Exactly solvable pieces for the spin-1/2 Heisenberg model on a bond-depleted triangular lattice, J = (1/3, 1)

Spins 1/2 sit on an infinite triangular lattice with 1/4 of its bonds removed. Its 2D cell has four sites (A1 to A3, B), and A2(1,0) is A2 shifted by (1,0) cells. Each cell's nine bonds form two symmetry classes:
class 1, J₁ = 1/3: A1–A2, A1–A2(1,0), A1–A3, A1–A3(0,1), A2–A3, A2–A3(−1,1) (making a connected net)
class 2, J₂ = 1: A1–B(0,1), A2–B, A3–B(1,0) (making three-arm stars)
H = Σ J Sᵢ·Sⱼ counts each bond once, with ħ = 1. Bound the ground-state energy per site, e.

Decimal bounds are rounded outwards (lower ones down, upper ones up). Gaps and percentages come from the printed numbers.

Let cₖ be the mean of ⟨S·S⟩ over class k. The classes have 3/2 and 3/4 bonds per site, so e = (1/2)c₁ + (3/4)c₂. An operator inequality on a small piece, averaged over its symmetry copies, constrains c₁ and c₂ in any state. Minimizing e under such constraints gives a lower bound. A piece's sites are numbered as listed, and a sum of spins shares its letter with its quantum number.

Single bonds allow −3/4 ≤ c₁, c₂ ≤ 1/4, so e ≥ −15/16, with the optimum c = (−3/4, −3/4).

Stars.
(a) On the three-arm star {B, A2, A1(0,−1), A3(−1,0)}, K = S₂+S₃+S₄ and T = S₁+K give S₁·K = (1/2)T(T+1) − (1/2)K(K+1) − 3/8, with minimum −5/4 at (K, T) = (3/2, 1) (next −3/4 at (1/2, 0), then 1/4 at (1/2, 1)). Its three bonds of class 2 give 3c₂ ≥ −5/4, which the last optimum's −9/4 violates.
(b) On the five-arm star {A1, A2, A3, A2(1,0), A3(0,1), B(0,1)}, K = S₂+…+S₆ and T = S₁+K give S₁·K = (1/2)T(T+1) − (1/2)K(K+1) − 3/8, with minimum −7/4 at (K, T) = (5/2, 2) (next −5/4 at (3/2, 1), then −3/4 at (1/2, 0)). Its bonds 1–2, 1–3, 1–4, 1–5 (class 1) and 1–6 (class 2) give 4c₁ + c₂ ≥ −7/4, which the last optimum's −15/4 violates.
By (a) and (b), e = (5/24)(3c₂) + (1/8)(4c₁ + c₂) ≥ −25/96 − 7/32 = −23/48, now at c = (−1/3, −5/12).

Simplices.
(c) On the triangle {A1, A2, A3}, T = S₁+S₂+S₃ gives S₁·S₂ + S₁·S₃ + S₂·S₃ = (1/2)T(T+1) − 9/8, with minimum −3/4 at T = 1/2 (next 3/4 at 3/2). Its three bonds of class 1 give 3c₁ ≥ −3/4, which the last optimum's −1 violates.
By (a) and (c), e = (1/4)(3c₂) + (1/6)(3c₁) ≥ −5/16 − 1/8 = −7/16, now at c = (−1/4, −5/12).

Complete multipartite pieces.
(d) On the square {A1, A2(0,1), A3(0,1), B(0,1)} (opposite corners first), K = S₁+S₂, L = S₃+S₄ and T = K+L give K·L = (1/2)T(T+1) − (1/2)L(L+1) − (1/2)K(K+1), with minimum −2 at (K, L, T) = (1, 1, 0) (next −1 at (1, 1, 1)). Its bonds 1–3, 2–3 (class 1) and 1–4, 2–4 (class 2) give 2c₁ + 2c₂ ≥ −2, which the last optimum's −4/3 satisfies.
They gain nothing, as c = (−1/4, −5/12) still satisfies the one inequality kept for these pieces.

Pieces with weighted inner bonds.
(e) On the 6-site piece {A1, B(0,1), A2, A3, A2(1,0), A3(0,1)}, K = S₃+S₄, L = S₅+S₆, M = S₂+K+L and T = S₁+M give 2S₁·M + S₅·S₆ + S₃·S₄ = T(T+1) − M(M+1) + (1/2)L(L+1) + (1/2)K(K+1) − 9/4, with minimum −3 at (K, L, M, T) = (0, 0, 1/2, 0), (0, 1, 3/2, 1) and (1, 1, 5/2, 2) (next −2 at (0, 1, 1/2, 0) and (1, 1, 3/2, 1)), up to swapping like groups of sites. Its bonds 1–3, 1–4, 1–5, 1–6, 3–4, 5–6 (class 1) and 1–2 (class 2), counted with their weights, give 10c₁ + 2c₂ ≥ −3, which the last optimum's −10/3 violates.
By (a) and (e), e = (13/60)(3c₂) + (1/20)(10c₁ + 2c₂) ≥ −13/48 − 3/20 = −101/240, now at c = (−13/60, −5/12).

Trial states give upper bounds.
Point the spins in a plane, with A1 at 0°, A2 at 120°, A3 at 240°, B at 300°, and turn them by 120° and 240° per cell along the two axes. Then c₁ = (1/4)cos 120° and c₂ = (1/4)cos 180°, so e ≤ −1/4 = −0.25.
Put A3 and B down and A1 and A2 up, reversing with each step along the first axis. Then 4 of 6 and 3 of 3 bonds are antiparallel, so c = (−1/12, −1/4) and e ≤ −11/48 < −0.2291.
On each antiparallel bond of class 2, with i up and j down, now apply exp(−2iθ SˣᵢSʸⱼ), and write s = sin θ, u = cos θ. These gates commute, and a partner of spin S shortens a site's mean spin by u^(2S). Summing 2S over a site's partners gives m = 1 (A1, A2, A3) and 3 (B). With g = uᵐ⁻¹, a gated bond's ⟨S·S⟩ is multiplied by gᵢgⱼ + s(gᵢ + gⱼ), and any other's by u^(2S) for each partner that its ends don't share:
  c₁ = −(1/12)u²
  c₂ = −(1/4)u² − (1/4)s − (1/4)su²
At s = 0.51, c ≈ (−0.0617, −0.4068) and e ≤ −0.3359.
Or isolate the three-arm star {B(0,1), A1, A2(0,1), A3(−1,1)}, repeated in every cell. Rotation-averaged ground states make all other bonds vanish. On {B(0,1), A1, A2(0,1), A3(−1,1)}, the levels are those of (a). So e ≤ (−5/4)/4 = −5/16 = −0.3125.

Each row keeps the pieces above it, except in the last column. Gaps run from the exact fractions above to the −0.3359 of the gated state, relative to its magnitude.
pieces added | inequalities kept for these pieces (the strongest for each left side) | e ≥ | gap | e ≥ from these and single bonds
single bonds | 4 | −0.9375 | 179% | −0.9375
stars | 6 | −0.4792 | 43% | −0.4792
simplices | 1 | −0.4375 | 30% | −0.6875
complete multipartite pieces | 1 | −0.4375 | 30% | −0.6875
pieces with weighted inner bonds | 8 | −0.4209 | 25% | −0.6375
The last column also rests on:
  for simplices, e = (3/4)c₂ + (1/6)(3c₁) ≥ −9/16 − 1/8 = −11/16
  for complete multipartite pieces, e = (1/4)c₂ + (1/4)(2c₁ + 2c₂) ≥ −3/16 − 1/2 = −11/16
  for pieces with weighted inner bonds, e = (13/20)c₂ + (1/20)(10c₁ + 2c₂) ≥ −39/80 − 3/20 = −51/80
Of the inequalities kept in all rows together, eleven aren't printed above, as no bound in the table needs them.

So −0.4209 ≤ e ≤ −0.3359. The gated state leaves slack 0.0296 in (a) and 1.5694 in (e). Multiplied by 13/60 and 1/20, that is 8% and 92% of the gap of 0.0850. With e ≤ −0.3359, the inequalities above force −0.243 ≤ c₁ ≤ −0.046; −0.417 ≤ c₂ ≤ −0.286. Separable pairs have c₂ ≥ −1/4, so there are entangled bonds in class 2.